Ground-state bootstrap of two planar rotors with dipole-like coupling

The angles φⱼ have period 2π, and nⱼ = −i ∂/∂φⱼ has no cut-off. H = 0.5n₁² + n₂² + V, with
  V = 4 cos 2φ₁ − 0.75 cos(φ₁ + φ₂) − 0.25 cos(φ₁ − φ₂) + 4 cos 2φ₂.
Bound the ground energy E₀ on both sides.

Bounds are rounded outwards (lower ones down, upper ones up). Gaps and growth factors come from the printed numbers.

The ground state is invariant under (φ₁, φ₂) → (−φ₁, −φ₂) and (φ₁, φ₂) → (φ₁ + π, φ₂ + π). For an angle θ, write i[H, θ] = 2κm with [θ, m] = i, and V′ = i[m, V]. The stationarity of m sin tθ is the recursion 2κt⟨m cos tθ m⟩ = ⟨V′ sin tθ⟩ − ½κt³⟨cos tθ⟩. For instance, at t = 1:
  θ = 2φ₁: κ = 2, m = 0.5n₁, V′ = −4 sin 2φ₁ + 0.375 sin(φ₁ + φ₂) + 0.125 sin(φ₁ − φ₂)
    ⟨m cos θ m⟩ = (−32 − 16⟨cos 2φ₁⟩ + ⟨cos(φ₁ + φ₂)⟩ + 3⟨cos(φ₁ − φ₂)⟩ + 32⟨cos 4φ₁⟩ − 3⟨cos(3φ₁ + φ₂)⟩ − ⟨cos(3φ₁ − φ₂)⟩)/64
  θ = φ₁ + φ₂: κ = 1.5, m = (n₁ + 2n₂)/3, V′ = (−32 sin 2φ₁ + 9 sin(φ₁ + φ₂) − sin(φ₁ − φ₂) − 64 sin 2φ₂)/12
    ⟨m cos θ m⟩ = (9 + ⟨cos 2φ₁⟩ − 18⟨cos(φ₁ + φ₂)⟩ − 96⟨cos(φ₁ − φ₂)⟩ − ⟨cos 2φ₂⟩ + 32⟨cos(3φ₁ + φ₂)⟩ − 9⟨cos(2φ₁ + 2φ₂)⟩ + 64⟨cos(φ₁ + 3φ₂)⟩)/72
  θ = φ₁ − φ₂: κ = 1.5, m = (n₁ − 2n₂)/3, V′ = (−32 sin 2φ₁ − 3 sin(φ₁ + φ₂) + 3 sin(φ₁ − φ₂) + 64 sin 2φ₂)/12
    ⟨m cos θ m⟩ = (3 + 3⟨cos 2φ₁⟩ − 96⟨cos(φ₁ + φ₂)⟩ − 18⟨cos(φ₁ − φ₂)⟩ − 3⟨cos 2φ₂⟩ + 32⟨cos(3φ₁ − φ₂)⟩ − 3⟨cos(2φ₁ − 2φ₂)⟩ + 64⟨cos(φ₁ − 3φ₂)⟩)/72

For a real periodic F, H is the local energy ε = (H exp F)/exp F plus a positive form in the operators ∂ⱼ − ∂ⱼF. Take
  F = −0.8 cos 2φ₁ + 0.3 cos(φ₁ + φ₂) − 0.2 cos(φ₁ − φ₂) − 0.5 cos 2φ₂
  ∂₁F = 1.6 sin 2φ₁ − 0.3 sin(φ₁ + φ₂) + 0.2 sin(φ₁ − φ₂)
  ∂₂F = −0.3 sin(φ₁ + φ₂) − 0.2 sin(φ₁ − φ₂) + sin 2φ₂
  ε = −1.2375 + 2.43 cos 2φ₁ − 0.66 cos(φ₁ + φ₂) − 0.01 cos(φ₁ − φ₂) + 1.97 cos 2φ₂ + 0.64 cos 4φ₁ − 0.24 cos(3φ₁ + φ₂) + 0.16 cos(3φ₁ − φ₂) + 0.0675 cos(2φ₁ + 2φ₂) + 0.03 cos(2φ₁ − 2φ₂) − 0.3 cos(φ₁ + 3φ₂) + 0.2 cos(φ₁ − 3φ₂) + 0.5 cos 4φ₂
A sum of squares proves ε ≥ −4.66, so E₀ ≥ −4.66. With more harmonics,
  F = −1.11 cos 2φ₁ + 0.12 cos(φ₁ + φ₂) − 0.72 cos 2φ₂ − 0.06 cos 4φ₁ − 0.04 cos 4φ₂
  ε = −2.3069 + 1.5136 cos 2φ₁ − 0.57 cos(φ₁ + φ₂) + 0.056 cos(φ₁ − φ₂) + 0.8896 cos 2φ₂ + 0.7521 cos 4φ₁ − 0.1332 cos(3φ₁ + φ₂) + 0.0144 cos(3φ₁ − φ₂) + 0.0108 cos(2φ₁ + 2φ₂) − 0.1728 cos(φ₁ + 3φ₂) + 0.0192 cos(φ₁ − 3φ₂) + 0.3968 cos 4φ₂ + 0.2664 cos 6φ₁ − 0.0144 cos(5φ₁ + φ₂) − 0.0192 cos(φ₁ + 5φ₂) + 0.2304 cos 6φ₂ + 0.0144 cos 8φ₁ + 0.0128 cos 8φ₂
Now ε ≥ −4.35, so E₀ ≥ −4.35.

At level L, an operator O combines products of up to L of V's exponentials, and of up to L − 1 with one nⱼ. Every state has ⟨O†O⟩ ≥ 0, and the ground state is stationary and has ⟨O†[H, O]⟩ ≥ 0 too. The least and greatest ⟨H⟩ that they allow bound E₀, by exactly checked semidefinite duals. The gap is from the lower bound to the best trial energy, relative to the energy gained from V, −E₀ ≈ 4.01.

L | operators | lower, from ⟨O†O⟩ alone | lower | upper | gap | seconds
1 | 11 | −4.56 | −4.42 | none | 0.10 | 0.07
2 | 43 | −4.029 | −4.0153 | −2.65 | 0.0010 | 0.6
3 | 99 | −4.0131 | −4.011339 | −3.14 | 1.2×10⁻⁵ | 11

Trial states give E₀ ≤ −4.0077 (a product state) and E₀ ≤ −4.011289 (all |nⱼ| ≤ 15). With constraints left out at level 2:

restriction | lower | distance from the best trial energy grows by
only multiples of one term's angle | −4.0202 | ×2.2
no new operator uses 2φ₁ | −4.040 | ×7.2
no new operator uses φ₁ + φ₂ | −4.023 | ×2.9
no new operator uses φ₁ − φ₂ | −4.023 | ×2.9
no new operator uses 2φ₂ | −4.062 | ×13

The constraints bound other means too. The last two columns are uncertified.

mean of | certified at level 2, with ⟨H⟩ ≤ the trial energy | an optimum of ⟨O†O⟩ ≥ 0 at level 1 | product state
cos(φ₁ − φ₂) | [−0.827, −0.784] | −0.68 | −0.82
cos(φ₁ + φ₂) | [0.795, 0.838] | 0.69 | 0.82
cos 2φ₁ | [−0.7542, −0.7489] | −0.76 | −0.75
cos 2φ₂ | [−0.650, −0.638] | −0.67 | −0.65
n₁² | [1.724, 1.768] | 1.35 | 1.75
n₁n₂ | [0.044, 0.057] | 0.037 | 0 within 10⁻⁴
n₂² | [1.086, 1.141] | 0.83 | 1.12

The mean of −0.25 cos(φ₁ − φ₂) is provably positive, so that term is frustrated. Second-order perturbation theory gives −6.21, which is provably too low. The harmonic approximation min V + ½Σω, with min V ≈ −8.5 and ω ≈ 4.05, 5.76, gives −3.595, which is provably too high.